Euler–Rayleigh sums for a confined well on the half-line

(a) A particle on the half-line is kept in 0 < x < 1, with ψ(0) = 0 and ∂ψ/∂n = −ψ at x = 1. It has H = p² − λv, with ħ = 1 and v = 1 + 2x. Enclose the coupling λ₁ above which it has a negative level. Also bound the next such coupling λ₂ with the same symmetry.
(b) As in (a), with v = 1 + 2x².
(c) As in (a), with v = 1 + 2x⁴.

Bounds are rounded outwards (lower ones down, upper ones up). Gaps and percentages come from the rounded numbers as printed.

(a) Writing ψ = xf(x) makes f a radial function in 3 dimensions, with ∇²f = f″ + 2f′/x and weight x². The wall sets f′(1) = −2f(1). The regular solution of −∇²f = λvf is Σ(−λ)ᵏfₖ, with f₀ = 1, and each xⁿ in vfₖ puts xⁿ⁺²/((n + 2)(n + 3)) into fₖ₊₁. With cₖ = fₖ(1) + fₖ′(1)/2, Σ(−λ)ᵏcₖ is entire of order ½ and equals Π(1 − λ/λⱼ). Newton's identities give sₖ = Σλⱼ⁻ᵏ, and sₖ^(−1/k) < λ₁ < sₖ₋₁/sₖ.

Order 1:
  f₁ = x²/6 + x³/6
  c₁ = 1/3 + 5/12 = 3/4
  s₁ = c₁ = 3/4
so λ₁ ≥ 1.333.

Order 2:
  f₂ = x⁴/120 + x⁵/60 + x⁶/126
  c₂ = 1/40 + 7/120 + 2/63 = 29/252
  s₂ = c₁s₁ − 2c₂ = 9/16 − 29/126 = 335/1008
so λ₁ ≥ 1.734 and λ₁ ≤ 2.257.

Order 3:
  f₃ = x⁶/5040 + x⁷/1680 + 13x⁸/22680 + x⁹/5670
  c₃ = 1/1260 + 3/1120 + 13/4536 + 11/11340 = 221/30240
  s₃ = c₁s₂ − c₂s₁ + 3c₃ = 335/1344 − 29/336 + 221/10080 = 3727/20160
so λ₁ ≥ 1.7554 and λ₁ ≤ 1.7977.

Order 4:
  f₄ = x⁸/362880 + x⁹/90720 + x¹⁰/62370 + x¹¹/99792 + x¹²/442260
  c₄ = 1/72576 + 11/181440 + 1/10395 + 13/199584 + 1/63180 = 39163/155675520
  s₄ = c₁s₃ − c₂s₂ + c₃s₁ − 4c₄ = 3727/26880 − 9715/254016 + 221/40320 − 39163/38918880 = 228586993/2179457280
so λ₁ ≥ 1.75721 and λ₁ ≤ 1.76265.

So 1.75721 ≤ λ₁ ≤ 1.76265, a gap of 0.31% of λ₁ itself. Numerically (uncertified) λ₁ ≈ 1.757430. On the same scale the lower bounds 1.33300, 1.73400, 1.75540 and 1.75721 miss it by 24%, 1.3%, 0.12% and 0.013%, and the upper bounds 2.25700, 1.79770 and 1.76265 by 28%, 2.3% and 0.30%.

Removing the first term from s₂, which works best, gives λ₂ ≥ (335/1008 − 1/1.76265²)^(−1/2) ≥ 9.7, against about 11.8 (uncertified).

(b) Order 1:
  f₁ = x²/6 + x⁴/10
  c₁ = 1/3 + 3/10 = 19/30
  s₁ = c₁ = 19/30
so λ₁ ≥ 1.578.

Order 2:
  f₂ = x⁴/120 + 13x⁶/1260 + x⁸/360
  c₂ = 1/40 + 13/315 + 1/72 = 101/1260
  s₂ = c₁s₁ − 2c₂ = 361/900 − 101/630 = 1517/6300
so λ₁ ≥ 2.037 and λ₁ ≤ 2.631.

Order 3:
  f₃ = x⁶/5040 + 17x⁸/45360 + 59x¹⁰/277200 + x¹²/28080
  c₃ = 1/1260 + 17/9072 + 59/46200 + 7/28080 = 68009/16216200
  s₃ = c₁s₂ − c₂s₁ + 3c₃ = 28823/189000 − 1919/37800 + 68009/5405400 = 1029883/9009000
so λ₁ ≥ 2.0604 and λ₁ ≤ 2.1064.

So 2.0604 ≤ λ₁ ≤ 2.1064, a gap of 2.2% of λ₁ itself. Numerically (uncertified) λ₁ ≈ 2.06255. On the same scale the lower bounds 1.5780, 2.0370 and 2.0604 miss it by 23%, 1.2% and 0.10%, and the upper bounds 2.6310 and 2.1064 by 28% and 2.1%.

Removing the first term from s₂, which works best, gives λ₂ ≥ (1517/6300 − 1/2.1064²)^(−1/2) ≥ 8, against about 14.5 (uncertified).

(c) Order 1:
  f₁ = x²/6 + x⁶/21
  c₁ = 1/3 + 4/21 = 11/21
  s₁ = c₁ = 11/21
so λ₁ ≥ 1.909.

Order 2:
  f₂ = x⁴/120 + x⁸/189 + x¹²/1638
  c₂ = 1/40 + 5/189 + 1/234 = 5477/98280
  s₂ = c₁s₁ − 2c₂ = 121/441 − 5477/49140 = 56041/343980
so λ₁ ≥ 2.477 and λ₁ ≤ 3.216.

Order 3:
  f₃ = x⁶/5040 + 83x¹⁰/415800 + 11x¹⁴/206388 + x¹⁸/280098
  c₃ = 1/1260 + 83/69300 + 22/51597 + 5/140049 = 440953/179729550
  s₃ = c₁s₂ − c₂s₁ + 3c₃ = 616451/7223580 − 60247/2063880 + 440953/59909850 = 319598647/5032427400
so λ₁ ≥ 2.5064 and λ₁ ≤ 2.5654.

So 2.5064 ≤ λ₁ ≤ 2.5654, a gap of 2.4% of λ₁ itself. Numerically (uncertified) λ₁ ≈ 2.50922. On the same scale the lower bounds 1.9090, 2.4770 and 2.5064 miss it by 24%, 1.3% and 0.11%, and the upper bounds 3.2160 and 2.5654 by 28% and 2.2%.

Removing the first term from s₂, which works best, gives λ₂ ≥ (56041/343980 − 1/2.5654²)^(−1/2) ≥ 9.5, against about 17.1 (uncertified).